A donor with mass ratio 0.25 in a magnetic field of 8, m = −1, odd in z: finding a lower bound with a short, complete proof

An electron moves at distance r from a charge 1 fixed at the origin, and at distance ρ from the z axis. Its mass is 0.25 along z and 1 across, so throughout, the z terms of ∇² and of products of gradients are divided by 0.25. A magnetic field of strength 8 is parallel to z. In the symmetric gauge, and with spin left out, it adds 8²/8 times the squared distance from the axis, and 8/2 times the angular momentum about it. E is the lowest level with angular momentum −1 about the z axis that is odd in z. In the crystal's effective atomic units
  H = −∇²/2 + V, with V = −1/r − 4 + 8ρ².
A large variational calculation gives E ≈ 3.88741 (computed), and the continuum for this symmetry starts at 4. The task is to prove a lower bound without a basis set, and to find an upper bound.

The configurations are 0 ≤ ρ ≤ r. The lowest state is unique and has no nodes beyond those that its symmetry forces, so it is χ times a function of r and ρ, where χ = (x − iy)z. As ∇²χ = 0, ∇²(χf) = χΔf, where Δf = ∇²f + 2∇χ·∇f/χ. Then
  |∇r|² = 4 − 3ρ²/r², |∇ρ|² = 1, ∇r·∇ρ = ρ/r, Δr = 12/r + 3ρ²/r³, Δρ = 3/ρ.

The local energy of φ = χ exp(−S) is
  W = Hφ/φ = V + ΔS/2 − |∇S|²/2.
For any state ψ of this form, integration by parts gives ⟨ψ|H − W|ψ⟩ = ∫|∇ψ − ψ∇φ/φ|²/2 ≥ 0, so E ≥ inf W (Barta's inequality). Here S must be finite inside the region. It may have cusps, but no kink across a surface, which would add a delta function to W. To be checked by hand, the proof must be short, so allow at most 15 terms in the numerator of W minus a constant, as one fraction in r and ρ. Limits are for ε → 0⁺. Proved bounds are rounded outwards.

A beam search adds simple terms to S one at a time, within that limit, with constants sized from the variational calculation. At each step it keeps up to three forms of S, judged by their gap to the computed E and the length of the numerator, and in all it tries about 40. The steps below retrace the start of the winning form, and show in hindsight that all but the last fall short of the final bound. Each new term is compared with others that are picked afterwards, from those that do clearly worse, or from the best few of those that are too long for the search.

Start with S = αr, for which
  W = (6α − 1)/r + 3αρ²/(2r³) − 2α² − 4 + 3α²ρ²/(2r²) + 8ρ².
A search over simple configurations finds one that bounds inf W from above.
  At r = 1/ε, ρ = 0 (far away, along the axis), W tends to W₁ = −2α² − 4.
So inf W ≤ W₁ = −4 − 2α². Whatever the coefficients, that is at most −4.

Some candidates for a term βf, with all the coefficients optimized (computed):
  f | terms in the numerator | best β | inf W
  ln(1 + ρ²) | 13 | 2.6 | 2.7
  ρ³/r² | 13 | no gain (meaning under about 1% of what is left to gain)
  ρ² | 6 | 2.0 | 3.8
  ρ²/(r(10 + r)) | 22 | no gain
The winning form has f = ρ², for which Δf = 8, so that S = αr + βρ² and
  W = (6α − 1)/r + 3αρ²/(2r³) − 2α² + 4β − 4 + 3α²ρ²/(2r²) − 2αβρ²/r + 2(4 − β²)ρ².
A search over simple configurations finds a few that bound inf W from above.
  At r = 1/ε, ρ = 0 (far away, along the axis), W tends to W₁ = −2α² + 4β − 4.
  At r = 1, ρ = 1 (perpendicular to the axis), W is W₂ = −α²/2 − 2αβ − 2β² + 15α/2 + 4β + 3.
  At r = 2, ρ = 2 (perpendicular to the axis), W is W₃ = −α²/2 − 4αβ − 8β² + 15α/4 + 4β + 55/2.
So inf W ≤ 11W₁/16 + W₂/4 + W₃/16 = −49α²/32 − 3αβ/4 − β² + 135α/64 + 4β − 9/32, which is concave. Whatever the coefficients, that is at most 3.79.

Some candidates for a term γf, with all the coefficients optimized (computed):
  f | terms in the numerator | best γ | inf W
  ρ²/r | 10 | −0.084 | 3.831
  ln(1 + ρ²) | 14 | 0.079 | 3.826
  ρ³/r² | 16 | −0.19 | 3.850
  r²/(5 + r) | 14 | −0.027 | 3.762
  ρ | 9 | 0.047 | 3.817
The winning form has f = ρ²/r, for which Δf = 8/r − 8ρ²/r³ − 9ρ⁴/r⁵, so that S = αr + βρ² + γρ²/r.
The winning form has one more term, ρ⁴/r³, which raises inf W to about 3.877 (computed). But no short proof is found beyond this step, so stop here.
This step's optimum has α ≈ 0.223, β ≈ 1.98 and γ ≈ −0.0839. To leave room to round the coefficients, aim for E ≥ 3.82. No short proof of that is found, so settle for E ≥ 3.81.

Round the coefficients to fractions one at a time, optimizing the rest again. Repeat with larger denominators, and keep the shortest proof found. With S = 7r/30 + 119ρ²/60 − ρ²/(10r),
  ∂S/∂r = 7/30 + ρ²/(10r²)
  ∂S/∂ρ = 119ρ/30 − ρ/(5r)
  ΔS = 2/r + 3ρ²/(2r³) + 9ρ⁴/(10r⁵) + 238/15
Multiply W − 3.81 by D = 1800r⁶, which is positive, one part at a time:
  D(V − 3.81) = −1800r⁵ − 14058r⁶ + 14400r⁶ρ²
  DΔS/2 = 1800r⁵ + 1350r³ρ² + 810rρ⁴ + 14280r⁶
  D|∇S|²/2 = (4r² − 3ρ²)(7r² + 3ρ²)² + 2r²ρ²(119r − 6)(7r² + 3ρ²) + r⁴ρ²(119r − 6)²
    = 196r⁶ − 27r⁴ρ² − 126r²ρ⁴ − 27ρ⁶ + 238r⁵ρ² + 714r³ρ⁴ + 14161r⁶ρ²
  N = D(W − 3.81) = 1350r³ρ² + 810rρ⁴ + 26r⁶ + 27r⁴ρ² + 126r²ρ⁴ + 27ρ⁶ − 238r⁵ρ² − 714r³ρ⁴ + 239r⁶ρ²
Take out squares, and factors that can't be negative in any configuration:
  N = r²ρ²(119r² + 120ρ²)(5 − 2r)²/4 + rρ²(47r² + 24ρ²)(8 − 3r)²/3 + 30rρ²(ρ² − 3r)² + r(25r³ + 60rρ² + 216r²ρ² + 30ρ⁴ + 120r³ρ²)(r² − ρ²) + 232r³ρ²/3 + 298rρ⁴ + r⁶ + r⁴ρ²/4 + 27ρ⁶
In the final forms, every term is a product of squares and of factors that are nonnegative in the allowed ranges, so W ≥ 3.81 everywhere, and E ≥ 3.81.

For an upper bound, try ψ = χP exp(−S), with S = αr and P a polynomial. With the parameters optimized (computed), a constant polynomial gives 12.1867. Add up to three more terms, one at a time, for as long as each closes at least 5% of the gap to the computed E and leaves the working short.
For the first of them, eight candidates are tried. The best, and a few of those that do clearly worse, would give:
  r² − ρ²: 8.4182
  rρ²: 11.1498
  ρ⁴: 11.5027
  ρ²: 10.4192
Keep r² − ρ².
The other seven are tried for the next term, and are listed in the same way:
  r: 8.3968
  r²: 8.1724
  r³: 7.9496
Keep r³.
The other six are tried for the next term, and are listed in the same way:
  ρ⁴: 7.4130
  r: 7.9050
  ρ²: 7.9208
  rρ²: 7.9371
Keep ρ⁴.

Take S = 3r and P = 4 + 13(r² − ρ²) − 3r³ + ρ⁴. By the variational principle E ≤ ⟨WP² + |∇P|²/2⟩/⟨P²⟩, where ⟨X⟩ is the mean of X with weight |χ|² exp(−2S). Here
  W = V + ΔS/2 − |∇S|²/2 = 17/r + 9ρ²/(2r³) − 22 + 27ρ²/(2r²) + 8ρ²
  P² = 16 + 104r² − 104ρ² − 24r³ + 169r⁴ − 338r²ρ² + 177ρ⁴ − 78r⁵ + 78r³ρ² + 9r⁶ + 26r²ρ⁴ − 26ρ⁶ − 6r³ρ⁴ + ρ⁸
  |∇P|²/2 = 1352r² − 1352ρ² − 936r³ + 936rρ² + 162r⁴ − 243r²ρ²/2 − 36rρ⁴ + 8ρ⁶
Averaged over directions with weight |χ|², ρ² → 4r²/7, ρ⁴ → 8r⁴/21, ρ⁶ → 64r⁶/231, ρ⁸ → 640r⁸/3003 and ρ¹⁰ → 512r¹⁰/3003. The radial integral has the weight r⁶, with r from 0 to ∞. Every integrand is then a polynomial times an exponential, and ∫rⁿ exp(−kr) = n!/kⁿ⁺¹.
With the exact means, ⟨P²⟩ ≈ 70.9314 and ⟨WP² + |∇P|²/2⟩ ≈ 530.232, which proves E ≤ 7.4753.

Together, 3.81 ≤ E ≤ 7.4753, a window of 3.6653. This upper bound is not below the start of the continuum, so it does not show that the state is bound.